Casimir bounds for spins 1 on a 9-site fragment of the triangular lattice

All 9 sites have spin s = 1. H = Σ J Sᵢ·Sⱼ over 14 bonds:
J = 1 on 1–3, 2–3, 2–4, 2–5, 3–5, 3–6, 4–5, 4–7, 5–6, 5–7, 5–8, 6–8, 7–8, 7–9
Bound E₀, the lowest of its 19,683 energies, by splitting H into solvable pieces.

Bounds are rounded outwards (lower ones down, upper ones up). Gaps, the slack and its shares come from the printed numbers.

If H is a sum of pieces, E₀ is at least the sum of their lowest eigenvalues. S(A) sums the spins on the sites A, so S(A)² = Σ s(s+1) + 2Σ Sᵢ·Sⱼ. Two such spins of sizes a and b, coupled to c (written a ⊗ b → c), have S(A)·S(B) = [c(c+1) − a(a+1) − b(b+1)]/2. Images are under the 4 symmetries generated by (1 9)(2 4)(3 7)(6 8) and (2 6)(4 8).

Minimizing each bond, E₀ ≥ −14×1×(1 + 1) = −28. That would need S₅·S(2,3,4,6,7,8) = −6×2 = −12, below its minimum −7.

A star is a site with some of its neighbours. A linear program shares the couplings among stars:
  0.5 S₅·S(2,3,4,6,7,8) ≥ −0.5×1×(6 + 1) = −3.5
  0.5 S₃·S(1,2,5,6) ≥ −0.5×1×(4 + 1) = −2.5; likewise S₇·S(4,5,8,9)
  0.5 S₂·S(3,4,5) ≥ −0.5×1×(3 + 1) = −2; likewise S₄·S(2,5,7), S₆·S(3,5,8) and S₈·S(5,6,7)
  0.5 S₁·S₃ ≥ −0.5×1×(1 + 1) = −1; likewise S₇·S₉
Pairs in several pieces get their full J: 2×0.5 = 1 on 1–3, 2–3, 2–4, 2–5, 3–5 (and pairs equivalent by symmetry). So E₀ ≥ −3.5 − 2×2.5 − 4×2 − 2×1 = −18.5. No weights do better: ⟨Sᵢ·Sⱼ⟩ = −2 on 1–3, 7–9; −1 on 2–3, 3–5, 3–6, 4–7, 5–7, 7–8; −1.75 on 2–4, 6–8; −1.25 on 2–5, 4–5, 5–6, 5–8 obeys all such inequalities at this energy. But it makes S(2,4,5)² = 6 + 2×(−1.75 − 2×1.25) = −2.5, below its minimum 0.

Adding triangles:
  S₃·S(1,2,5,6) ≥ −1×(4 + 1) = −5; likewise S₇·S(4,5,8,9)
  0.5 S(2,4,5)² ≥ 0; likewise S(5,6,8)²
Subtract the squares' s(s+1) terms, 3×2 = 6. So E₀ ≥ −2×5 − 6 = −16. Bicliques such as S(2,5)·S(3,4) gain nothing.

S(A)², S(B)² and S(A)·S(B) commute, so mixed pieces are solvable too, bonded or not:
  S₃·S(1,2,5,6) + (1/6) S(1,2,5,6)² is least at 1 ⊗ 3 → 2: (−4) + (1/6)×12 = −2 [2 images]
  −(1/3) S₁·S(2,5,6) + (1/12) S(2,5,6)² is least at 1 ⊗ 2 → 3: −(1/3)×2 + (1/12)×6 = −1/6 [2 images]
  (1/2) S₅·S(2,4) + (1/2) S(2,4)² is least at 1 ⊗ 1 → 0: (1/2)×(−2) + (1/2)×2 = 0 [2 images]
  −(1/2) S₂·S₆ ≥ −(1/2)×1×1 = −1/2; likewise S₄·S₈
Pairs in several pieces get their full J: 1/3 − 1/3 = 0 on 1–2, 1–5; 1/2 + 1/3 + 1/6 = 1 on 2–5; 1/3 + 1/6 − 1/2 = 0 on 2–6 (and pairs equivalent by symmetry). Subtract the squares' s(s+1) terms, (23/6)×2 = 23/3. So E₀ ≥ −2×2 − 2×1/6 − 2×1/2 − 23/3 = −13.

Any state's mean energy bounds E₀ from above. A collinear state with 3, 4, 8, 9 down frustrates 2–5, 5–6, 5–7 and gives −11×1 + 3×1 = −8. In a coupled state Sᵢ acts as gᵢS(A) (projection theorem), with g = 1 at first. Joining A to B adds the energy K times the product S(A)·S(B), where K = Σ J gᵢgⱼ over the bonds between them:
  Align S(2,6) to 2: g = 1/2.
  Align S(4,8,9) to 3: g = 1/3.
  S(2,6) with S₅, 2 ⊗ 1 → 2: product (6 − 6 − 2)/2 = −1, K = 2×1×(1/2) = 1, energy −1; g scales by (6 − 1)/6 = 5/6 and 1/6.
  S₁ with S(2,5,6), 1 ⊗ 2 → 3: product (12 − 2 − 6)/2 = 2, K = 0, energy 0; g scales by (2 + 2)/12 = 1/3 and 2/3.
  S(1,2,5,6) with S₃, 3 ⊗ 1 → 2: product (6 − 12 − 2)/2 = −4, K = 1×(1/3) + 2×1×(5/18) + 1×(1/9) = 1, energy −4; g scales by (12 − 4)/6 = 4/3 and −1/3.
  S(1,2,3,5,6) with S₇, 2 ⊗ 1 → 3: product (12 − 6 − 2)/2 = 2, K = 1×(4/27) = 4/27, energy 8/27; g scales by (6 + 2)/12 = 2/3 and 1/3.
  S(1,2,3,5,6,7) with S(4,8,9), 3 ⊗ 3 → 0: product (0 − 12 − 12)/2 = −12, K = 2×1×(20/81)×(1/3) + 2×1×(8/81)×(1/3) + 3×1×(1/3)×(1/3) = 137/243, energy −548/81.
So E₀ ≤ −1 − 4 + 8/27 − 548/81 = −929/81, with S = 0.

method | certified E₀ | relative gap to −12.176
14 bonds | ≥ −28.000 | 130%
+ 95 stars | ≥ −18.500 | 52%
+ 6 triangles | ≥ −16.000 | 31%
+ 6 bicliques | ≥ −16.000 | 31%
8 pieces as above | ≥ −13.000 | 6.8%
SDP, ⟨O†O⟩ ≥ 0 for O linear in the spins (14 moments, <0.1 s) | ≥ −17.501 | 44%
SDP, O quadratic (216 moments, 0.1 s) | ≥ −12.347 | 1.4%
collinear | ≤ −8.000 | 34%
coupled | ≤ −11.469 | 5.8%
diagonalization (blocks ≤ 750, 0.4 s) | −12.177 to −12.176 | 0

Uncertified ⟨Sᵢ·Sⱼ⟩, averaged over images, in the ground state (coupled state in brackets): −1.490 (−1.333) on 1–3, −1.028 (−1.222) on 2–3, −1.293 (−0.988) on 2–4, −0.455 (−0.448) on 2–5, −0.339 (−0.074) on 3–5. The last split's slack, −12.176 + 13 = 0.824, divides among its pieces by how far their means in that state (from unrounded correlations) exceed their minima:
piece | mean | minimum | share with images
0.5 S₅·S(2,4) + 0.5 S(2,4)² | 0.252 | 0 | 61%
−0.5 S₂·S₆ | −0.430 | −0.5 | 17%
S₃·S(1,2,5,6) + (1/6) S(1,2,5,6)² | −1.948 | −2 | 13%
−(1/3) S₁·S(2,5,6) + (1/12) S(2,5,6)² | −0.128 | −1/6 | 9%

Diagonalization finds S = 0 for the ground state. It puts other total spins, led by 1, above −11.954, so at least 0.222 higher.